Temple and Lehmann bounds for an ion with a frozen exponential core in the p wave

In the continuum in three dimensions, H = −½∇² + V(r) in atomic units, with V(r) = −3/r − 2(1/r + 6)e^(−12r). Bound the lowest level E with ℓ = 1, using N-term polynomials in r times r² e^(−1.5r) or in r² times r² e^(−0.4r²) as reduced radial functions. Errors are relative to the binding energy.

Bounds are rounded outwards (lower ones down, upper ones up), and Temple's parameter ρ is rounded down. Errors and the gap come from the printed numbers.

Temple's bound, E ≥ ⟨H⟩ − σ²/(ρ − ⟨H⟩) with σ² = ⟨H²⟩ − ⟨H⟩², follows from (H − E)(H − ρ) ≥ 0. It needs a ρ above ⟨H⟩ and no higher than the rest of this sector's spectrum. Interval arithmetic shows V + 1/r² ≥ −0.5036 + 0.01484448/sinh²(0.47r) − 2.09130448 sech²(0.47r). That Pöschl–Teller potential, a constant plus ½[α²s(s − 1)/sinh²(αr) − α²b(b + 1) sech²(αr)] with α = 0.47, s = 1.12 and b = 3.88, adds ½[−α²(b − s − 2n)²] to that constant for n nodes. It therefore has its second level at −0.5036 + ½[−(0.47·0.76)²] ≈ −0.5674, so take ρ = −0.57. For reference, node counting gives −1.1316469 < E < −1.1316468. The tables give the N-term Ritz upper bound, that state's variance and Temple bound, and Lehmann's lower bound. Brackets give errors from the middle of the node count's interval.

For u = r² e^(−1.5r), Hu/u = −1.125 − 2e^(−12r)/r − 12e^(−12r). ⟨e^(−12r)/r⟩ = 3/2500 = 0.0012 and ⟨e^(−12r)⟩ = 1/3125 = 0.00032, so ⟨H⟩ ≈ −1.13124. The square is 1.265625 + 4.5e^(−12r)/r + 27e^(−12r) + 4e^(−24r)/r² + 48e^(−24r)/r + 144e^(−24r), so ⟨H²⟩ ≈ 1.265625 + 0.005400 + 0.008640 + 0.004115 + 0.005487 + 0.002439 ≈ 1.291706 and σ² ≈ 0.01200. Temple subtracts 0.01200/0.5612 ≈ 0.02138.
With u normalized and ru added, the matrices of 1, H and H² are S ≈ [[1, 1.66667], [1.66667, 3.33333]], H ≈ [[−1.13124, −1.87692], [−1.87692, −3.25073]] and G ≈ [[1.29171, 2.15886], [2.15886, 3.8649]]. From the unrounded entries, Ritz's equation is λ² + 1.3772256λ + 0.27813931 ≈ 0. Lehmann's bound, the best Temple bound in the span, is the root below ρ of det(G − ρH − λ(H − ρS)), here λ² + 0.15691459λ − 1.1434737 ≈ 0.
N | Ritz | its σ² | its Temple bound | Lehmann
1 | −1.13124 (0.036%) | 0.0120 | −1.153 (1.9%) | −1.153 (1.9%)
2 | −1.13138 (0.024%) | 0.0113 | −1.152 (1.8%) | −1.151 (1.7%)
3 | −1.13145 (0.017%) | 0.0102 | −1.150 (1.6%) | −1.145 (1.2%)
4 | −1.13150 (0.013%) | 0.00878 | −1.148 (1.4%) | −1.143 (1.0%)
6 | −1.131572 (0.0066%) | 0.00574 | −1.142 (0.91%) | −1.1378 (0.54%)
8 | −1.131611 (0.0032%) | 0.00329 | −1.1375 (0.52%) | −1.1347 (0.27%)
At N = 8 (0.1 s), the Ritz state's innermost 1% of probability carries 95% of σ², and its outermost 1% carries under 1%. The node count's ρ = −0.503 would take Lehmann's bound to −1.1329 (0.11%).

For u = r² e^(−0.4r²), Hu/u = −3/r + 2 − 0.32r² − 2e^(−12r)/r − 12e^(−12r). ⟨1/r⟩ = 8√5/(15√π) ≈ 0.672835, ⟨r²⟩ = 25/8 = 3.125, ⟨e^(−12r)/r⟩ ≈ 0.000224365 and ⟨e^(−12r)⟩ ≈ 0.0000710713, so ⟨H⟩ ≈ −1.01981. The square is 9/r² − 12/r + 4 + 1.92r − 1.28r² + 0.1024r⁴ + 12e^(−12r)/r² + 64e^(−12r)/r − 48e^(−12r) + 1.28r e^(−12r) + 7.68r²e^(−12r) + 4e^(−24r)/r² + 48e^(−24r)/r + 144e^(−24r), so ⟨H²⟩ ≈ 4.800000 − 8.074024 + 4.000000 + 3.229610 − 4.000000 + 1.400000 + 0.011224 + 0.014359 − 0.003411 + 0.000036 + 0.000100 + 0.000490 + 0.000727 + 0.000359 ≈ 1.37947 and σ² ≈ 0.33946. Temple subtracts 0.33946/0.44981 ≈ 0.7547.
Adding r²u gives S ≈ [[1, 3.125], [3.125, 13.6719]], H ≈ [[−1.01981, −3.17148], [−3.17148, −9.93918]] and G ≈ [[1.37947, 3.82776], [3.82776, 13.2866]]. From the unrounded entries, Ritz's equation is λ² + 1.03939λ + 0.0199143 ≈ 0. Lehmann's is λ² + 0.491426λ − 2.07030 ≈ 0.
N | Ritz | its σ² | its Temple bound | Lehmann
1 | −1.019 (10%) | 0.339 | −1.78 (57%) | −1.78 (57%)
2 | −1.019 (10%) | 0.343 | −1.79 (58%) | −1.71 (51%)
3 | −1.088 (3.9%) | 0.269 | −1.61 (42%) | −1.43 (26%)
4 | −1.092 (3.5%) | 0.276 | −1.63 (44%) | −1.42 (25%)
6 | −1.110 (1.9%) | 0.2435 | −1.57 (39%) | −1.33 (18%)
8 | −1.118 (1.2%) | 0.218 | −1.52 (34%) | −1.29 (14%)
At N = 8 (2.6 s), the Ritz state's innermost 1% of probability carries 76% of σ², and its outermost 1% carries 2%.

With ρ = −0.57, the tables give at best −1.1347 ≤ E ≤ −1.131611, a gap of 0.27%.